Ising network of six spins with a staggered mode

With Pauli matrices X, Y, Z, and no cut-off on the quanta, whose energy is the unit,
H = h + a†a + gV(a + a†), g = 0.4,
h = X₁ + X₂ + X₃ + X₄ + X₅ + X₆ + 0.25(Z₁Z₂ + Z₁Z₆ + Z₂Z₃ + Z₂Z₄ + Z₂Z₅ + Z₂Z₆ + Z₃Z₄ + Z₃Z₅ + Z₄Z₅),
V = Z₁ − Z₂ + Z₃ + Z₄ + Z₅ − Z₆.
Enclose the lowest energy E.

Bounds are rounded outwards (lower ones down, upper ones up). Gaps come from the printed numbers.

h has the lowest level −6.116. With |A|² = A†A, dropping |a + gV|² leaves h − 0.16V² ≥ −8.043, where
V² = 6 − 2(Z₁Z₂ − Z₁Z₃ − Z₁Z₄ − Z₁Z₅ + Z₁Z₆ + Z₂Z₃ + Z₂Z₄ + Z₂Z₅ − Z₂Z₆ − Z₃Z₄ − Z₃Z₅ + Z₃Z₆ − Z₄Z₅ + Z₄Z₆ + Z₅Z₆).
The bound ignores the commutators
C = [h, V] = −2i(Y₁ − Y₂ + Y₃ + Y₄ + Y₅ − Y₆),
D = [V, C] = −4(X₁ + X₂ + X₃ + X₄ + X₅ + X₆),
C†C = 24 − 8(Y₁Y₂ − Y₁Y₃ − Y₁Y₄ − Y₁Y₅ + Y₁Y₆ + Y₂Y₃ + Y₂Y₄ + Y₂Y₅ − Y₂Y₆ − Y₃Y₄ − Y₃Y₅ + Y₃Y₆ − Y₄Y₅ + Y₄Y₆ + Y₅Y₆).

Eigenstates have ⟨[H, Va]⟩ = ⟨(C − V)a − gV²⟩ = 0. Adding cg times this and its adjoint turns the square into |a + g(1 − c)V − gcC|², and leaves h − g²[(1 + c²)V² − c(1 − c)D + c²C†C]. Its lowest level, a lower bound on E for any c, is at least −7.928 at c = 0.05, −7.858 at 0.1, −7.837 at 0.15, −7.870 at 0.2 and −7.965 at 0.25 (near the best of eleven values tried, 30 ms in all). For c = 0.15 the operator is
h − 0.1636V² + 0.0204D − 0.0036C†C = −1.068 + 0.9184(X₁ + X₂ + X₃ + X₄ + X₅ + X₆) + 0.0288(Y₁Y₂ − Y₁Y₃ − Y₁Y₄ − Y₁Y₅ + Y₁Y₆ + Y₂Y₃ + Y₂Y₄ + Y₂Y₅ − Y₂Y₆ − Y₃Y₄ − Y₃Y₅ + Y₃Y₆ − Y₄Y₅ + Y₄Y₆ + Y₅Y₆) + 0.5772(Z₁Z₂ + Z₁Z₆ + Z₂Z₃ + Z₂Z₄ + Z₂Z₅) − 0.3272(Z₁Z₃ + Z₁Z₄ + Z₁Z₅ − Z₃Z₆ − Z₄Z₆ − Z₅Z₆) − 0.0772(Z₂Z₆ + Z₃Z₄ + Z₃Z₅ + Z₄Z₅).

The adiabatic bound works with the coordinate q = (a + a†)/2 instead. The zero-point energy of an oscillator of frequency κ gives a†a ≥ (1 − κ²)q² − (1 − κ)/2, and what is left can be minimized at each q. The lowest level of h + 0.8qV is concave in q, so it lies above its chords, and its slope is at most 4.8 in size. At q = 0, ±0.4, …, ±2.8 it is at least −6.117, −6.445, −7.313, −8.531, −9.97, −11.55, −13.221, −14.953. With κ = 0.05 the worst piece is −3.195 − 4.1775q + 0.9975q² − 0.475, at q ≈ 2.094, so E ≥ −8.044. A finer and wider grid gives −8.038 at κ = 0.05, and a coherent state at q = 2.1 gives E ≤ −7.550.

Ritz gives −6.468 with 1 quantum, −6.702 with 2, −7.116 with 4, −7.538 with 8 and −7.616484 with 16. From below, E ≥ x if every 64×64 pivot Fₙ = h + n − x − (n + 1)g²VFₙ₊₁⁻¹V is positive, where a completed square shows Fₙ ≥ n/2 for large n. With that and Ritz at 36 quanta, E is in [−7.6165508, −7.6165507] (0.2 s). Relative to the shift from h's level (≈ 1.50) the gaps are 28% (square), 15% (commutator) and 28% (adiabatic).

uncertified means | h | V² | D | C†C
lowest level at c = 0 | −4.53 | 21.95 | 17.11 | 9.39
at c = 0.15 | −4.03 | 24.89 | 15.05 | 12.15
Ritz state, with ⟨a†a⟩ ≈ 4.0 | −3.48 | 26.93 | 12.84 | 23.81

As g varies, with the lower bounds on the left:
g | square | commutator (c) | adiabatic (κ) | E | coherent state
0.1 | −6.181 | −6.154 (0.25) | −6.152 (0.93) | [−6.139, −6.138] | −6.116
0.2 | −6.396 | −6.285 (0.25) | −6.272 (0.7) | [−6.219, −6.218] | −6.116
0.3 | −6.879 | −6.637 (0.25) | −6.622 (0.25) | [−6.444, −6.443] | −6.185
0.4 | −8.043 | −7.837 (0.15) | −8.038 (0.05) | [−7.617, −7.616] | −7.550
0.6 | −14.044 | −13.983 (0.05) | −14.397 (0) | [−13.910, −13.909] | −13.896
0.8 | −23.756 | −23.723 (0.03) | −24.178 (0) | [−23.682, −23.681] | −23.677